Lower bounds from smaller clusters, for charges (+4, −1, −1, −1, −1) of masses (∞, 5, 1, 1, 1)

Five point charges move in continuous three-dimensional space, with H = Σ pᵢ²/2mᵢ + Σᵢ<ⱼ qᵢqⱼ/rᵢⱼ and ħ = 1. Particles 1 to 5 have charges +4, −1, −1, −1, −1 and masses ∞, 5, 1, 1, 1. E is the bottom of the spectrum. No exclusion principle is imposed, as if identical particles were bosons or all had different internal states. Labels such as 12 name groups of particles. Bound E by splitting H.

Bounds are rounded outwards (lower ones down, upper ones up). Gaps, and percentages of them, come from the printed numbers.

If H is split into pieces, E is at least the sum of their ground energies. An attraction −g/r with kinetic energy νk²/2, where the momentum k is conjugate to the separation, has the ground energy −g²/(2ν). An isolated pair has ν = 1/mᵢ + 1/mⱼ:
attracting pairs | g | ν | energy alone
12 | 4 | 0.2 | −40
13, 14, 15 | 4 | 1 | −8

Drop the repulsions (23, 24, 25, 34, 35, 45) and divide each particle's kinetic energy equally among its attractions. Rounded down, the pairs get ν₁₂ = 0.2; ν₁₃ = ν₁₄ = ν₁₅ = 1, so E ≥ −½[16/0.2 + 3 × 16/1] = −64.00. Letting each k mix in the other particles' momenta was found to gain under 2%.

A triple can also keep part of a repulsion. Each takes a positive part of the kinetic form, which fixes its three ν (rounded here, with their shares of the isolated values; the rest of each is spent in triples that lack that pair). Its energy is at least inf (hφ)/φ for its Hamiltonian h and any φ > 0 (Barta). Here log φ is a polynomial of 255 terms in compactified distances, and Bernstein expansions verify the infimum. With optimized shares:
123 (and likewise 124, 125): potential −(4/3)/r₁₂ − 1.36/r₁₃ + 1/r₂₃, with ν₁₂ = 0.06667 (33%), ν₁₃ = 0.18294 (18%), ν₂₃ = 0.23314 (19%). Its pair 12 alone would have −13.33, and the triple is above −13.789.
134 (and likewise 135, 145): potential −1.32/r₁₃ − 1.32/r₁₄ + 1/r₃₄, with ν₁₃ = 0.4074 (41%), ν₁₄ = 0.4074 (41%), ν₃₄ = 0.7146 (36%). Its pair 13 alone would have −2.138, and the triple is above −2.617.
So E ≥ −3 × 13.789 − 3 × 2.617 ≥ −49.22.

From above, 300 correlated Gaussians give E ≤ −48.89, in ball arithmetic. Relative to that energy:
pieces | E ≥ | gap | seconds
pairs, equal shares | −64.00 | 31% | –
triples | −49.22 | 0.67% | 40
Thus −49.22 ≤ E ≤ −48.89, from the row for triples. Triples close 98% of the gap that pairs leave.

The rest is uncertified. The triples' own trial energies add up to −49.08, so up to about 42% of their gap comes from bounding them, and the rest from the splitting. With the repulsions dropped, the best triples would give about −64.0. In the Gaussian state the repulsion is 7.11 (23, 24, 25) and 4.14 (34, 35, 45), or 74% of the pairs' gap of 15.11. Each triple's mean in that state exceeds its bound. The last column is the loss, relative to |E|, of the best splitting without that triple and its copies.
triple | mean | excess, over all copies | loss without it
123 (×3) | −13.731 | 0.174 | 17%
134 (×3) | −2.565 | 0.156 | 9.7%

The relaxations' optimal ⟨1/r⟩, beside the Gaussian state's:
pairs | coupling | triples' optimum | Gaussians
12 | −4 | 20 | 19.9
13, 14, 15 | −4 | 2.5 | 2.45
23, 24, 25 | +1 | 2.3 | 2.37
34, 35, 45 | +1 | 1.3 | 1.38